Positive operators on three qubits: is AB + BA ≥ 0?

X, Y, Z are Pauli matrices, and a string is a product of them. Show that A and B are nonnegative, and decide whether AB + BA ≥ 0, as it would be for numbers.
  (a) A = 5 − 4X₁ − Z₂Z₃; B = 7 − 4Z₁ + 2Z₂ − Y₂Y₃
  (b) A = 6 + 3X₁ − 3Z₂Z₃; B = 9 − 3Z₁ + 3Z₂ + 3Y₂Y₃
  (c) A = 3 + X₁ + 2Z₂Z₃; B = 7 − 2Z₁ − 2Z₂ + 4Y₂Y₃
  (d) A = 3 − X₁ + 2Z₂Z₃; B = 8 − 3Z₁ − 3Z₂ + 2Y₂Y₃

Bounds are rounded outwards (lower ones down, upper ones up).

(a) A sum Σ aP of mutually anticommuting strings squares to Σ a², so it is at least −√(Σ a²). Splitting the terms into such groups,
  −4X₁ − Z₂Z₃ ≥ −5 (term by term)
and A ≥ 0. Likewise
  2Z₂ − Y₂Y₃ ≥ −√(4 + 1) = −√5
  −4Z₁ ≥ −4
and B ≥ 3 − √5 ≥ 0.76. If A and B commuted, that would settle it. But AB − BA = −32iY₁.

Anticommuting pairs drop out of the symmetric product: AB + BA = 70 − 16X₁Z₂ + 8X₁Y₂Y₃ − 56X₁ + 8Z₁Z₂Z₃ − 4Z₃ − 2X₂X₃ − 14Z₂Z₃ − 40Z₁ + 20Z₂ − 10Y₂Y₃. The question is whether M = AB + BA = 70 + 2H is nonnegative, where H = −8X₁Z₂ + 4X₁Y₂Y₃ − 28X₁ + 4Z₁Z₂Z₃ − 2Z₃ − X₂X₃ − 7Z₂Z₃ − 20Z₁ + 10Z₂ − 5Y₂Y₃.

Take these blocks side by side (unnormalized, with Z = 1 on ↑):
  2|↑⟩ + |↓⟩ on site 1, with ⟨X₁⟩ = 4/5, ⟨Z₁⟩ = 3/5
  |↑↑⟩ − 3|↓↓⟩ on sites 2 and 3, with ⟨Z₂⟩ = ⟨Z₃⟩ = −4/5, ⟨X₂X₃⟩ = −3/5, ⟨Y₂Y₃⟩ = 3/5, ⟨Z₂Z₃⟩ = 1
A term's mean is the product of its parts' means in the blocks. This gives ⟨H⟩ = −8·(4/5)·(−4/5) + 4·(4/5)·(3/5) − 28·(4/5) + 4·(3/5) − 2·(−4/5) + 3/5 − 7 − 20·(3/5) + 10·(−4/5) − 5·(3/5) = −40.76. Then ⟨M⟩ = 70 + 2·(−40.76) = −11.52, so the inequality is false. M's least eigenvalue (uncertified) is about −11.653.

(b) Grouping the terms,
  3X₁ − 3Z₂Z₃ ≥ −6 (term by term)
and A ≥ 0. Likewise
  3Z₂ + 3Y₂Y₃ ≥ −√(9 + 9) = −3√2
  −3Z₁ ≥ −3
and B ≥ 6 − 3√2 ≥ 1.75. But AB − BA = 18iY₁.

Now AB + BA = 108 + 18X₁Z₂ + 18X₁Y₂Y₃ + 54X₁ + 18Z₁Z₂Z₃ − 18Z₃ + 18X₂X₃ − 54Z₂Z₃ − 36Z₁ + 36Z₂ + 36Y₂Y₃. The question is whether M = AB + BA = 108 + 18H is nonnegative, where H = X₁Z₂ + X₁Y₂Y₃ + 3X₁ + Z₁Z₂Z₃ − Z₃ + X₂X₃ − 3Z₂Z₃ − 2Z₁ + 2Z₂ + 2Y₂Y₃.

Take these blocks side by side:
  2|↑⟩ − |↓⟩ on site 1, with ⟨X₁⟩ = −4/5, ⟨Z₁⟩ = 3/5
  |↑↑⟩ + 2|↓↓⟩ on sites 2 and 3, with ⟨Z₂⟩ = ⟨Z₃⟩ = −3/5, ⟨X₂X₃⟩ = 4/5, ⟨Y₂Y₃⟩ = −4/5, ⟨Z₂Z₃⟩ = 1
This gives ⟨H⟩ = (−4/5)·(−3/5) + (−4/5)·(−4/5) + 3·(−4/5) + 3/5 + 3/5 + 4/5 − 3 − 2·(3/5) + 2·(−3/5) + 2·(−4/5) = −6.28. Then ⟨M⟩ = 108 + 18·(−6.28) = −5.04, so the inequality is false. M's least eigenvalue is about −5.201.

(c) Grouping the terms,
  X₁ + 2Z₂Z₃ ≥ −3 (term by term)
and A ≥ 0. Likewise
  −2Z₂ + 4Y₂Y₃ ≥ −√(4 + 16) = −2√5
  −2Z₁ ≥ −2
and B ≥ 5 − 2√5 ≥ 0.52. But AB − BA = 4iY₁.

Now AB + BA = 42 − 4X₁Z₂ + 8X₁Y₂Y₃ + 14X₁ − 8Z₁Z₂Z₃ − 8Z₃ − 16X₂X₃ + 28Z₂Z₃ − 12Z₁ − 12Z₂ + 24Y₂Y₃. The question is whether M = AB + BA = 42 + 2H is nonnegative, where H = −2X₁Z₂ + 4X₁Y₂Y₃ + 7X₁ − 4Z₁Z₂Z₃ − 4Z₃ − 8X₂X₃ + 14Z₂Z₃ − 6Z₁ − 6Z₂ + 12Y₂Y₃.

Take these blocks side by side:
  2|↑⟩ − |↓⟩ on site 1, with ⟨X₁⟩ = −4/5, ⟨Z₁⟩ = 3/5
  2|↑↓⟩ − |↓↑⟩ on sites 2 and 3, with ⟨Z₂⟩ = 3/5, ⟨Z₃⟩ = −3/5, ⟨X₂X₃⟩ = ⟨Y₂Y₃⟩ = −4/5, ⟨Z₂Z₃⟩ = −1
This gives ⟨H⟩ = −2·(−4/5)·(3/5) + 4·(−4/5)·(−4/5) + 7·(−4/5) − 4·(3/5)·(−1) − 4·(−3/5) − 8·(−4/5) + 14·(−1) − 6·(3/5) − 6·(3/5) + 12·(−4/5) = −21.68. Then ⟨M⟩ = 42 + 2·(−21.68) = −1.36, so the inequality is false. M's least eigenvalue is about −1.391.

(d) Grouping the terms,
  −X₁ + 2Z₂Z₃ ≥ −3 (term by term)
and A ≥ 0. Likewise
  −3Z₂ + 2Y₂Y₃ ≥ −√(9 + 4) = −√13
  −3Z₁ ≥ −3
and B ≥ 5 − √13 ≥ 1.39. But AB − BA = −6iY₁.

Now AB + BA = 48 + 6X₁Z₂ − 4X₁Y₂Y₃ − 16X₁ − 12Z₁Z₂Z₃ − 12Z₃ − 8X₂X₃ + 32Z₂Z₃ − 18Z₁ − 18Z₂ + 12Y₂Y₃. The question is whether M = AB + BA = 48 + 2H is nonnegative, where H = 3X₁Z₂ − 2X₁Y₂Y₃ − 8X₁ − 6Z₁Z₂Z₃ − 6Z₃ − 4X₂X₃ + 16Z₂Z₃ − 9Z₁ − 9Z₂ + 6Y₂Y₃.

Take these blocks side by side:
  2|↑⟩ + |↓⟩ on site 1, with ⟨X₁⟩ = 4/5, ⟨Z₁⟩ = 3/5
  3|↑↓⟩ − |↓↑⟩ on sites 2 and 3, with ⟨Z₂⟩ = 4/5, ⟨Z₃⟩ = −4/5, ⟨X₂X₃⟩ = ⟨Y₂Y₃⟩ = −3/5, ⟨Z₂Z₃⟩ = −1
This gives ⟨H⟩ = 3·(4/5)·(4/5) − 2·(4/5)·(−3/5) − 8·(4/5) − 6·(3/5)·(−1) − 6·(−4/5) − 4·(−3/5) + 16·(−1) − 9·(3/5) − 9·(4/5) + 6·(−3/5) = −24.92. Then ⟨M⟩ = 48 + 2·(−24.92) = −1.84, so the inequality is false. M's least eigenvalue is about −1.853.